The spinless Salpeter equation for a particle of mass 1 in the Deutsch potential

In the continuum in three dimensions (ħ = c = 1), H = √(p² + 1) + V(r), with V = −0.9(1 − e^(−4r))/r. Bound the lowest level E for ℓ = 0, 1 and 3. Gaps are relative to the binding energy below 1.

Bounds are rounded outwards (lower ones down, upper ones up). Gaps and other percentages come from the printed numbers.

Two local substitutes for the root give lower bounds. One is Herbst's inequality, which in the sector ℓ is |p| ≥ C/r with C = 2Γ(ℓ/2 + 1)²/Γ(ℓ/2 + ½)². It's applied after √(p² + 1) ≥ s|p| + √(1 − s²) for any s in [0, 1]. The other uses that the square root is operator monotone: for any φ(r), 1 + p² ≥ M = 1 + φ′ + (2ℓ + 2)φ/r − φ², so H ≥ V + √M if M ≥ 0. From above, the root lies below each tangent (1 + p² + μ²)/(2μ), which gives a Schrödinger operator, and Ritz's method can take it exactly in momentum space. All bounds are proved in interval arithmetic. Brackets show the gap to the best bound on the other side.

For ℓ = 0, where the binding energy is about 0.452 (uncertified):
- With C = 2/π and s = 0.81, V + 0.81C/r ≥ −0.5259, with its minimum at r ≈ 0.48, and the mass adds about 0.5864, so E ≥ 0.060 (108%).
- φ = 6.7/(5 + r) gives M = 1 + 13.4/(r(5 + r)) − 51.59/(5 + r)² and E ≥ 0.455 (21%), tightest at r ≈ 0.80.
- φ = 7.13/(5 + r) − 0.16r/(0.01 + r²) gives M = 1 + 14.26/(r(5 + r)) − 0.48/(0.01 + r²) − 57.9669/(5 + r)² + 2.2816r/((5 + r)(0.01 + r²)) + 0.2944r²/(0.01 + r²)² and E ≥ 0.514 (7.6%), tightest at r ≈ 1.3.
- The best φ solves a Klein–Gordon problem: a validated node count shows 1 + p² ≥ max(0.531 − V, 0)², so E ≥ 0.531 (3.9%).
- The nonrelativistic tangent μ = 1 adds 1 to the level of p²/2 + V, at most −0.3468, so E ≤ 0.654 (27%).
- The tangent μ = 1.39 adds about 1.0547 to the level of p²/2.78 + V, at most −0.4476, so E ≤ 0.608 (17%).
- The radial function e^(−1.2r) has ⟨V⟩ = −297/320 ≈ −0.9281 and ⟨p²⟩ = 1.44, so Jensen's inequality would put its kinetic term below 1.5621. Its momentum density, ∝ p²/(p² + 1.44)⁴, gives about 1.4793, so E ≤ 0.552 (4.6%).
- Polynomials of 4, 6 and 8 terms times e^(−2r) give E ≤ 0.54962, 0.54859 and 0.54855 (2.9 s).
So 0.531 ≤ E ≤ 0.54855, a gap of 3.9%. The last Ritz step gained 0.23% of that.

For ℓ = 1, where the binding energy is about 0.114 (uncertified):
- With C = π/2 and s = 0.58, V + 0.58C/r ≥ 0, with its minimum at r → ∞, and the mass adds about 0.8146, so E ≥ 0.814 (63%).
- φ = 0.7e^(−0.05r) gives M = 1 + 2.8e^(−0.05r)/r − 0.035e^(−0.05r) − 0.49e^(−0.1r) and E ≥ 0.874 (11%), tightest at r ≈ 5.2.
- φ = 0.63e^(−0.05r) + 0.5r e^(−2r) gives M = 1 + 2.52e^(−0.05r)/r − 0.0315e^(−0.05r) − 0.3969e^(−0.1r) + 2.5e^(−2r) − r e^(−2r) − 0.63r e^(−2.05r) − 0.25r²e^(−4r) and E ≥ 0.8807 (4.8%), tightest at r ≈ 4.1.
- The best φ gives E ≥ 0.88533 (0.73%).
- The nonrelativistic tangent μ = 1 adds 1 to the level of p²/2 + V, at most −0.101028, so E ≤ 0.89898 (12%).
- The tangent μ = 1.12 adds about 1.006429 to the level of p²/2.24 + V, at most −0.113044, so E ≤ 0.89339 (7.1%).
- The radial function r e^(−0.55r) has ⟨V⟩ = −928202/3758445 ≈ −0.246964 and ⟨p²⟩ = 0.3025, so Jensen's inequality would put its kinetic term below 1.141272. Its momentum density, ∝ p⁴/(p² + 0.3025)⁶, gives about 1.134257, so E ≤ 0.88730 (1.7%).
- Polynomials of 4, 6 and 8 terms times r e^(−0.8r) give E ≤ 0.8863212, 0.8861623 and 0.8861571 (3.2 s).
So 0.88533 ≤ E ≤ 0.8861571, a gap of 0.73%. The last Ritz step gained 0.63% of that.

For ℓ = 3, where the binding energy is about 0.0258 (uncertified):
- With C = 9π/8 and s = 0.26, V + 0.26C/r ≥ 0, with its minimum at r → ∞, and the mass adds about 0.96561, so E ≥ 0.9656 (33%).
- φ = 17.5/(50 + r) gives M = 1 + 140/(r(50 + r)) − 323.75/(50 + r)² and E ≥ 0.9718 (9.2%), tightest at r ≈ 20.
- φ = 28/(50 + r) − 4.1r/(100 + r²) gives M = 1 + 224/(r(50 + r)) − 36.9/(100 + r²) − 812/(50 + r)² + 229.6r/((50 + r)(100 + r²)) − 8.61r²/(100 + r²)² and E ≥ 0.97371 (1.8%), tightest at r ≈ 13 and 24.
- The best φ gives E ≥ 0.9741662 (0.0092%).
- The nonrelativistic tangent μ = 1 adds 1 to the level of p²/2 + V, at most −0.02531249, so E ≤ 0.9746876 (2.0%).
- The tangent μ = 1.026 adds about 1.00032943 to the level of p²/2.052 + V, at most −0.02597062, so E ≤ 0.9743589 (0.75%).
- The radial function r³ e^(−0.23r) has ⟨V⟩ ≈ −0.05175000 and ⟨p²⟩ = 0.0529, so Jensen's inequality would put its kinetic term below 1.02610916. Its momentum density, ∝ p⁸/(p² + 0.0529)¹⁰, gives about 1.02593345, so E ≤ 0.9741835 (0.067%).
- Polynomials of 4, 6 and 8 terms times r³ e^(−0.3r) give E ≤ 0.974170646, 0.974168603 and 0.974168562 (3.6 s).
So 0.9741662 ≤ E ≤ 0.974168562, a gap of 0.0092%. The last Ritz step gained 1.7% of that.

The step from ℓ = 0 to ℓ = 1 is therefore between 0.336 and 0.356.